Sturmian bounds for Li₃H₄¹²⁺ as a piece of the triangular lattice

Nuclei 1–7, of charges 1, 1, 3, 3, 1, 3, 1, are fixed in the xy plane at (0,0), (0,4), (1,1), (1,3), (2,2), (4,2) and (6,2), with x in units of 0.3 and y in units of 0.3√3. An electron in ℝ³, at distances r₁, …, r₇ from them, has H = −½Δ − 1/r₁ − 1/r₂ − 3/r₃ − 3/r₄ − 1/r₅ − 3/r₆ − 1/r₇ in atomic units. We enclose its ground energy E.

Bounds are rounded outwards (lower ones down, upper ones up), and the ratios Mv/v up for E's lower bound and down for its upper one. Gaps and percentages of −E come from the printed bounds.

The point group D₃h makes the sites within {1,2,7} and {3,4,6} equivalent. The table gives the distances Rᵢⱼ, the potential of the other charges Zⱼ, and ⟨H⟩ (rounded up) in each nucleus's own 1s orbital. Distances, overlaps and matrices are shown rounded, but used unrounded.
site | to 1 | to 2 | to 3 | to 4 | to 5 | to 6 | to 7 | Σ Zⱼ/Rᵢⱼ | 1s energy
1 | 0 | 2.08 | 0.6 | 1.59 | 1.2 | 1.59 | 2.08 | 10.6 | −8.04
3 | 0.6 | 1.59 | 0 | 1.04 | 0.6 | 1.04 | 1.59 | 10.4 | −14.5
5 | 1.2 | 1.2 | 0.6 | 0.6 | 0 | 0.6 | 1.2 | 17.5 | −10.2
Site 3 gives E ≤ −14.5, and merging all 13 units of charge gives E ≥ −84.5.

In the inner product of −½Δ + k²/2, k/rᵢ = Σₙ Pᵢₙ/n, where Pᵢₙ projects on the n² Sturmians of shell n about site i (hydrogen orbitals, all with exponent k). So H ≥ −k²/2 exactly when K = Σ ZᵢPᵢₙ/n is at most k (Birman–Schwinger). Past shell N, replacing 1/n by 1/(N+1) raises K and gives a lower bound on E, while replacing it by 0 gives an upper bound. As Σₙ Pᵢₙ = 1, either leaves a finite matrix.

For N = 1, K ≤ 6.5 + ½Σ ZᵢPᵢ₁, and that sum's nonzero eigenvalues are those of Mᵢⱼ = S(Rᵢⱼ)Zⱼ, with the overlap S(R) = (1+kR)e^(−kR). For a positive v, the top one lies between the least and greatest (Mv)ᵢ/vᵢ (Collatz–Wielandt). At k = 8.1, S(0.6) = 0.045, S(1.04) = 0.0021, S(1.2) = 0.00064 and the rest are under 0.0005. Here are M, with its columns summed over equivalent sites, and a v:
M | 1,2,7 | 3,4,6 | 5 | v | Mv/v
1 | 1.000 | 0.136 | 0.001 | 1 | 1.138
3 | 0.045 | 3.012 | 0.045 | 1 | 3.104
5 | 0.002 | 0.409 | 1 | 1 | 1.411
So K ≤ 6.5 + 3.104/2 ≤ 8.1, and E ≥ −32.805.
For the upper bound, K ≥ Σ ZᵢPᵢ₁. At k = 3.9, S(0.6) = 0.322, S(1.04) = 0.088, S(1.2) = 0.053, S(1.59) = 0.015 and S(2.08) = 0.0027. Here are M, with its columns summed over equivalent sites, and a v:
M | 1,2,7 | 3,4,6 | 5 | v | Mv/v
1 | 1.005 | 1.054 | 0.053 | 1 | 4.324
3 | 0.351 | 3.527 | 0.322 | 3 | 3.965
5 | 0.158 | 2.896 | 1 | 3 | 3.948
So K reaches 3.948 ≥ 3.9, and E ≤ −7.605.

More shells, with k tuned, give these bounds in interval arithmetic. Only functions invariant under D₃h are needed, as the ground state is positive.
N | functions | tail 13/(N+1) | lower | upper | gap/(−E) | time
1 | 3 | 13/2 | −32.2 | −7.7 | 149% | 20 ms
2 | 8 | 13/3 | −21.0 | −10.8 | 62% | 20 ms
3 | 18 | 13/4 | −17.8 | −13.6 | 26% | 20 ms
4 | 33 | 13/5 | −17.0 | −15.2 | 11% | 20 ms
6 | 84 | 13/7 | −16.56 | −16.16 | 2.4% | 40 ms
8 | 171 | 13/9 | −16.48 | −16.32 | 0.97% | 70 ms
12 | 489 | 1 | −16.441 | −16.391 | 0.30% | 0.4 s
16 | 1062 | 13/17 | −16.431 | −16.408 | 0.14% | 2.1 s
20 | 1964 | 13/21 | −16.427 | −16.414 | 0.079% | 6.2 s
From N = 12 to 20 the gap falls like N^−2.6. The upper bound passes site 3's −14.5 by N = 4. An uncertified Ritz calculation in 328 Gaussians gives −16.422.

A cut only misprices the weight beyond it. Here, uncertified, are the N = 20 trial state's weights ⟨Pᵢₙ⟩ in percent, the Gaussians' ⟨1/rᵢ⟩ = −∂E/∂Zᵢ, and the same derivative of the N = 2 lower bound.
site | n=1 | 2 | 3 | 4 | 5 | 6 | n>6 | ⟨1/rᵢ⟩ | at N=2
1 | 0.9 | 6.1 | 17.3 | 24.5 | 22.6 | 14.9 | 13.7 | 0.885 | 1.99
3 | 22.4 | 22.5 | 26.4 | 18.0 | 4.7 | 1.9 | 4.1 | 1.77 | 3.22
5 | 35.7 | 40.4 | 14.9 | 5.8 | 0.8 | 0.6 | 1.8 | 2.28 | 2.40
So ⟨−½Δ⟩ ≈ −16.42 + 3×0.885 + 9×1.77 + 2.28 ≈ 4.4. Cutting only some sites from 12 shells to 2 drops the lower bound from −16.45 to −18.30 for {3,4,6} (11% of −E), −17.73 for {1,2,7} (7.8%) and −16.49 for {5} (0.24%).

Changing the charge of {3,4,6}, at N = 12:
charge | E
0.75 | [−5.6634, −5.6603]
1.5 | [−8.9751, −8.9672]
2.25 | [−12.581, −12.559]
3 | [−16.441, −16.391]
3.75 | [−20.58, −20.47]
4.5 | [−25.06, −24.83]
E is concave in it, with slope −3⟨1/r₃⟩. So the chords from 3 to 2.25 and 3.75 prove 1.6 ≤ ⟨1/r₃⟩ ≤ 1.87.